Exactly solvable pieces for the spin-5/2 Heisenberg model on the J₁–J₂ kagome lattice, J = (1, 2/3)

Spins 5/2 sit on the infinite J₁–J₂ kagome lattice. Its 2D cell has three sites (A1 to A3), and A2(1,−1) is A2 shifted by (1,−1) cells. Each cell's twelve bonds form two symmetry classes:
class 1, J₁ = 1: A1–A2, A1–A2(1,−1), A1–A3, A1–A3(0,−1), A2–A3, A2–A3(−1,0) (first neighbours, making a connected net)
class 2, J₂ = 2/3: A1–A2(1,0), A1–A2(0,−1), A1–A3(−1,0), A1–A3(1,−1), A2–A3(0,−1), A2–A3(−1,1) (second neighbours, making separate nets)
H = Σ J Sᵢ·Sⱼ counts each bond once, with ħ = 1. Bound the ground-state energy per site, e.

Decimal bounds are rounded outwards (lower ones down, upper ones up). Gaps and percentages come from the printed numbers.

Let cₖ be the mean of ⟨S·S⟩ over class k. The classes have 2 and 2 bonds per site, so e = 2c₁ + (4/3)c₂. An operator inequality on a small piece, averaged over its symmetry copies, constrains c₁ and c₂ in any state. Minimizing e under such constraints gives a lower bound. A piece's sites are numbered as listed, and a sum of spins shares its letter with its quantum number.

Single bonds allow −35/4 ≤ c₁, c₂ ≤ 25/4, so e ≥ −175/6, with the optimum c = (−35/4, −35/4).

Stars.
(a) On the four-arm star {A1, A2, A3, A3(0,−1), A2(1,−1)}, K = S₂+S₃+S₄+S₅ and T = S₁+K give S₁·K = (1/2)T(T+1) − (1/2)K(K+1) − 35/8, with minimum −55/2 at (K, T) = (10, 15/2) (next −25 at (9, 13/2), then −45/2 at (8, 11/2)). Its four bonds of class 1 give 4c₁ ≥ −55/2, which the last optimum's −35 violates.
(b) On the eight-arm star {A1, A2, A3, A2(1,0), A2(0,−1), A3(−1,0), A3(0,−1), A2(1,−1), A3(1,−1)}, K = S₂+…+S₉ and T = S₁+K give S₁·K = (1/2)T(T+1) − (1/2)K(K+1) − 35/8, with minimum −105/2 at (K, T) = (20, 35/2) (next −50 at (19, 33/2), then −95/2 at (18, 31/2)). Its bonds 1–2, 1–3, 1–7, 1–8 (class 1) and 1–4, 1–5, 1–6, 1–9 (class 2) give 4c₁ + 4c₂ ≥ −105/2, which the last optimum's −70 violates.
By (a) and (b), e = (1/6)(4c₁) + (1/3)(4c₁ + 4c₂) ≥ −55/12 − 35/2 = −265/12, now at c = (−55/8, −25/4).

Simplices.
(c) On the triangle {A1, A2(1,0), A3(1,−1)}, T = S₁+S₂+S₃ gives S₁·S₂ + S₁·S₃ + S₂·S₃ = (1/2)T(T+1) − 105/8, with minimum −51/4 at T = 1/2 (next −45/4 at 3/2, then −35/4 at 5/2). Its three bonds of class 2 give 3c₂ ≥ −51/4, which the last optimum's −75/4 violates.
(d) The triangle {A1, A3, A2(1,0)} has the levels of (c). Its bonds 1–2, 2–3 (class 1) and 1–3 (class 2) give 2c₁ + c₂ ≥ −51/4, which the last optimum's −20 violates.
By (c) and (d), e = (1/9)(3c₂) + (2c₁ + c₂) ≥ −17/12 − 51/4 = −85/6, now at c = (−17/4, −17/4).

Complete multipartite pieces gain nothing, as c = (−17/4, −17/4) still satisfies all 3 inequalities kept for these pieces, which aren't listed here.

Pieces with weighted inner bonds.
(e) On the four-triangle windmill {A1, A2, A3(−1,0), A3, A2(1,0), A2(0,−1), A3(0,−1), A2(1,−1), A3(1,−1)}, K = S₂+S₃, L = S₄+S₅, M = S₆+S₇, N = S₈+S₉, P = K+L+M+N and T = S₁+P give 6S₁·P + 5S₈·S₉ + 5S₆·S₇ + 5S₄·S₅ + 5S₂·S₃ = 3T(T+1) − 3P(P+1) + (5/2)N(N+1) + (5/2)M(M+1) + (5/2)L(L+1) + (5/2)K(K+1) − 805/4, with minimum −250 at (K, L, M, N, P, T) = (2, 2, 2, 2, 8, 11/2), (2, 2, 2, 3, 9, 13/2), (2, 2, 3, 3, 10, 15/2), (2, 3, 3, 3, 11, 17/2) and (3, 3, 3, 3, 12, 19/2) (next −245), up to swapping like groups of sites. Its eight class-1 and four class-2 bonds, counted with their weights, give 44c₁ + 24c₂ ≥ −250, which the last optimum's −289 violates.
(f) The four-triangle windmill {A1, A2, A3(0,−1), A3, A2(1,−1), A2(1,0), A3(1,−1), A2(0,−1), A3(−1,0)} has the levels of (e). Its four class-1 and eight class-2 bonds, counted with their weights, give 24c₁ + 44c₂ ≥ −250, which the last optimum's −289 violates.
By (e) and (f), e = (7/170)(44c₁ + 24c₂) + (2/255)(24c₁ + 44c₂) ≥ −175/17 − 100/51 = −625/51, now at c = (−125/34, −125/34).

Trial states give upper bounds.
Point the spins in a plane, with A1 at 0°, A2 at 120°, A3 at 240° in every cell. Then c₁ = (25/4)cos 120° and c₂ = (25/4)cos 120°, so e ≤ −125/12 < −10.4166.
Put A3 down and A1 and A2 up in every cell. Then 4 of 6 and 4 of 6 bonds are antiparallel, so c = (−25/12, −25/12) and e ≤ −125/18 < −6.9444.
On each antiparallel bond, with i up and j down, now apply exp(−2iθ SˣᵢSʸⱼ), and write s = sin θ, u = cos θ. These gates commute, and a partner of spin S shortens a site's mean spin by u^(2S). Summing 2S over a site's partners gives m = 20 (A1, A2) and 40 (A3). With g = uᵐ⁻¹, a gated bond's ⟨S·S⟩ is multiplied by gᵢgⱼ + s(gᵢ + gⱼ), and any other's by u^(2S) for each partner that its ends don't share:
  c₁ = (25/12)u¹⁰ − (25/6)u⁵⁸ − (25/6)su¹⁹ − (25/6)su³⁹
  c₂ = (25/12)u²⁰ − (25/6)u⁵⁸ − (25/6)su¹⁹ − (25/6)su³⁹
At s = 0.04, c ≈ (−2.23658, −2.25306) and e ≤ −7.4772.

Each row keeps the pieces above it, except in the last column. Gaps run from the exact fractions above to the −125/12 of the coplanar state, relative to its magnitude.
pieces added | inequalities kept for these pieces (the strongest for each left side) | e ≥ | gap | e ≥ from these and single bonds
single bonds | 4 | −29.1667 | 180% | −29.1667
stars | 7 | −22.0834 | 112% | −22.0834
simplices | 3 | −14.1667 | 36% | −14.1667
complete multipartite pieces | 3 | −14.1667 | 36% | −14.1667
pieces with weighted inner bonds | 282 | −12.2550 | 18% | −12.2550
The last column also rests on:
  4c₁ + 4c₂ ≥ −34, from equal weights on the square pyramid {A1, A2, A2(0,−1), A3(−1,0), A3(0,−1)}
  6c₁ + 2c₂ ≥ −34, from equal weights on the square pyramid {A1, A2, A2(1,−1), A3, A3(0,−1)}
  for complete multipartite pieces, e = (1/4)(4c₁ + 4c₂) + (1/6)(6c₁ + 2c₂) ≥ −17/2 − 17/3 = −85/6
Of the inequalities kept in all rows together, 287 aren't printed above, as no bound in the table needs them.

So −12.2550 ≤ e ≤ −10.4166. The coplanar state, with c = (−25/8, −25/8), leaves slack 75/2 in (e) and 75/2 in (f). Multiplied by 7/170 and 2/255, that is 84% and 16% of the gap of 125/68. With e ≤ −125/12, single bonds and the lettered inequalities force −6.875 ≤ c₁ ≤ −2.375; −4.250 ≤ c₂ ≤ 2.500.

Varying J₂ alone also uses:
  34c₁ ≥ −265/2, from weights 6 (1–2, 1–3, 1–4, 1–5) and 5 (2–3, 4–5) on the bow tie {A1, A2, A3, A3(0,−1), A2(1,−1)}
  34c₂ ≥ −265/2, from weights 6 (1–2, 1–3, 1–4, 1–5) and 5 (2–3, 4–5) on the bow tie {A1, A2(1,0), A3(1,−1), A2(0,−1), A3(−1,0)}
  58c₁ + 10c₂ ≥ −255, from weights 12 (1–2, 1–3, 1–4, 1–5) and 5 (2–4, 2–5, 3–4, 3–5) on the square pyramid {A1, A2, A2(1,−1), A3, A3(0,−1)}
The bound is then a broken line:
J₂ | optimal c | e ≥
0 to 5/29 | (−265/68, −197/68) | −265/34 − (197/34)J₂
5/29 to 6/11 | (−905/238, −410/119) | −905/119 − (820/119)J₂
6/11 to 11/6 | (−125/34, −125/34) | −125/17 − (125/17)J₂
11/6 to 2 | (−445/136, −265/68) | −445/68 − (265/34)J₂